Squares of differential operators for a quartic dispersion

(a) On the line, with p = −i d/dx, let H = p⁴ + (1/2)px²p + 3x⁴ − 4x². Enclose E₀, the infimum of ⟨H⟩.
(b) As in (a), with H = p⁴ + px²p + 3x⁴ − 4x².
(c) As in (a), with H = p⁴ + 3px²p + 3x⁴ − 4x².

Bounds are rounded outwards (lower ones down, upper ones up). Gaps and percentages come from the rounded numbers as printed.

(a) H is real, so take ψ real. Products are reduced by parts: ∫fψψ′ = −½∫f′ψ², ∫fψ′ψ″ = −½∫f′ψ′² and ∫fψψ″ = ∫(½f″ψ² − fψ′²).

The squares
  ‖ψ″ − (1/4)x²ψ + (2/3)ψ‖² = ⟨p⁴ + (1/2)px²p − (4/3)p² + (1/16)x⁴ − (1/3)x² − 1/18⟩
  (47/16)‖x²ψ − (32/47)ψ‖² = ⟨(47/16)x⁴ − 4x² + 64/47⟩
  (4/3)‖ψ′ + (1/2)xψ‖² = ⟨(4/3)p² + (1/3)x² − 2/3⟩
add up to ⟨H + 541/846⟩, so E₀ ≥ −541/846 > −0.640.

Mixing xψ′ into the squares does better:
  ‖ψ″ + (17/10)x²ψ + (39/20)xψ′ + (3/4)ψ‖² = ⟨p⁴ + (161/400)px²p − (69/20)p² + (289/100)x⁴ − (1479/200)x² + 5/2⟩
  (11/100)‖x²ψ + (17/22)xψ′ − (15/22)ψ‖² = ⟨(289/4400)px²p + (11/100)x⁴ − (81/200)x² + 6/55⟩
  (7/220)‖xψ′ − (1/7)ψ‖² = ⟨(7/220)px²p + 2/385⟩
  (69/20)‖ψ′ + (24/23)xψ‖² = ⟨(69/20)p² + (432/115)x² − 18/5⟩
  (1/23)‖xψ‖² = ⟨(1/23)x²⟩
These add up to ⟨H − 69/70⟩, so E₀ ≥ 69/70 > 0.985.

The state e^(−x²/2) has ⟨p⁴⟩ = 3/4, ⟨px²p⟩ = 3/4, ⟨x⁴⟩ = 3/4 and ⟨x²⟩ = 1/2, so E₀ ≤ 3/4 + 3/8 + 9/4 − 2 = 11/8 = 1.375.

The state (1 + x²/2)e^(−7x²/8) has ⟨p⁴⟩ = 637/704, ⟨px²p⟩ = 37/44, ⟨x⁴⟩ = 4/7 and ⟨x²⟩ = 106/231, so E₀ ≤ 637/704 + 37/88 + 12/7 − 424/231 = 2543/2112 < 1.205.

So 0.985 ≤ E₀ ≤ 1.205, a gap of 9.8% of the height above the least value of H's Weyl symbol (2.25). Numerically (uncertified) E₀ ≈ 1.1631. On the same scale the lower bounds −0.640 and 0.985 miss it by 80% and 7.9%, and the upper bounds 1.375 and 1.205 by 9.4% and 1.9%.

(b) The squares
  ‖ψ″ − (1/2)x²ψ + (4/5)ψ‖² = ⟨p⁴ + px²p − (8/5)p² + (1/4)x⁴ − (4/5)x² − 9/25⟩
  (11/4)‖x²ψ − (36/55)ψ‖² = ⟨(11/4)x⁴ − (18/5)x² + 324/275⟩
  (8/5)‖ψ′ + (1/2)xψ‖² = ⟨(8/5)p² + (2/5)x² − 4/5⟩
add up to ⟨H + 1/55⟩, so E₀ ≥ −1/55 > −0.019.

Mixing xψ′ into the squares does better:
  ‖ψ″ + (43/25)x²ψ + (52/25)xψ′ + (4/5)ψ‖² = ⟨p⁴ + (554/625)px²p − (92/25)p² + (1849/625)x⁴ − (4988/625)x² + 302/125⟩
  (26/625)‖x²ψ + (3/2)xψ′ − (5/13)ψ‖² = ⟨(117/1250)px²p + (26/625)x⁴ − (137/625)x² + 49/1625⟩
  (1/50)‖xψ′‖² = ⟨(1/50)px²p⟩
  (92/25)‖ψ′ + (49/46)xψ‖² = ⟨(92/25)p² + (2401/575)x² − 98/25⟩
  (14/575)‖xψ‖² = ⟨(14/575)x²⟩
These add up to ⟨H − 479/325⟩, so E₀ ≥ 479/325 > 1.473.

The state e^(−x²/2) has ⟨p⁴⟩ = 3/4, ⟨px²p⟩ = 3/4, ⟨x⁴⟩ = 3/4 and ⟨x²⟩ = 1/2, so E₀ ≤ 3/4 + 3/4 + 9/4 − 2 = 7/4 = 1.75.

The state (1 + x²/2)e^(−7x²/8) has ⟨p⁴⟩ = 637/704, ⟨px²p⟩ = 37/44, ⟨x⁴⟩ = 4/7 and ⟨x²⟩ = 106/231, so E₀ ≤ 637/704 + 37/44 + 12/7 − 424/231 = 3431/2112 < 1.625.

So 1.473 ≤ E₀ ≤ 1.625, a gap of 6.3% of the height above the least value of H's Weyl symbol (2.42). Numerically (uncertified) E₀ ≈ 1.5914. On the same scale the lower bounds −0.019 and 1.473 miss it by 67% and 4.9%, and the upper bounds 1.750 and 1.625 by 6.6% and 1.4%.

(c) The squares
  ‖ψ″ − (3/2)x²ψ + (7/5)ψ‖² = ⟨p⁴ + 3px²p − (14/5)p² + (9/4)x⁴ − (21/5)x² − 26/25⟩
  (3/4)‖x²ψ − (2/3)ψ‖² = ⟨(3/4)x⁴ − x² + 1/3⟩
  (14/5)‖ψ′ + (9/14)xψ‖² = ⟨(14/5)p² + (81/70)x² − 9/5⟩
  (3/70)‖xψ‖² = ⟨(3/70)x²⟩
add up to ⟨H − 188/75⟩, so E₀ ≥ 188/75 > 2.506.

Mixing xψ′ into the squares does better:
  ‖ψ″ + (173/100)x²ψ + (127/50)xψ′ + (26/25)ψ‖² = ⟨p⁴ + (7479/2500)px²p − (231/50)p² + (29929/10000)x⁴ − (47921/5000)x² + 19/10⟩
  (71/10000)‖x²ψ + (58/71)xψ′ − (92/71)ψ‖² = ⟨(841/177500)px²p + (71/10000)x⁴ − (179/5000)x² + 69/3550⟩
  (13/3550)‖xψ′ + (21/13)ψ‖² = ⟨(13/3550)px²p + 84/23075⟩
  (231/50)‖ψ′ + (509/462)xψ‖² = ⟨(231/50)p² + (259081/46200)x² − 509/100⟩
  (563/46200)‖xψ‖² = ⟨(563/46200)x²⟩
These add up to ⟨H − 4117/1300⟩, so E₀ ≥ 4117/1300 > 3.166.

The state e^(−7x²/12) has ⟨p⁴⟩ = 49/48, ⟨px²p⟩ = 3/4, ⟨x⁴⟩ = 27/49 and ⟨x²⟩ = 3/7, so E₀ ≤ 49/48 + 9/4 + 81/49 − 12/7 = 7549/2352 < 3.210.

So 3.166 ≤ E₀ ≤ 3.210, a gap of 1.5% of the height above the least value of H's Weyl symbol (3.03). Numerically (uncertified) E₀ ≈ 3.1929. On the same scale the lower bounds 2.506 and 3.166 miss it by 23% and 0.89%, and the upper by 0.56%.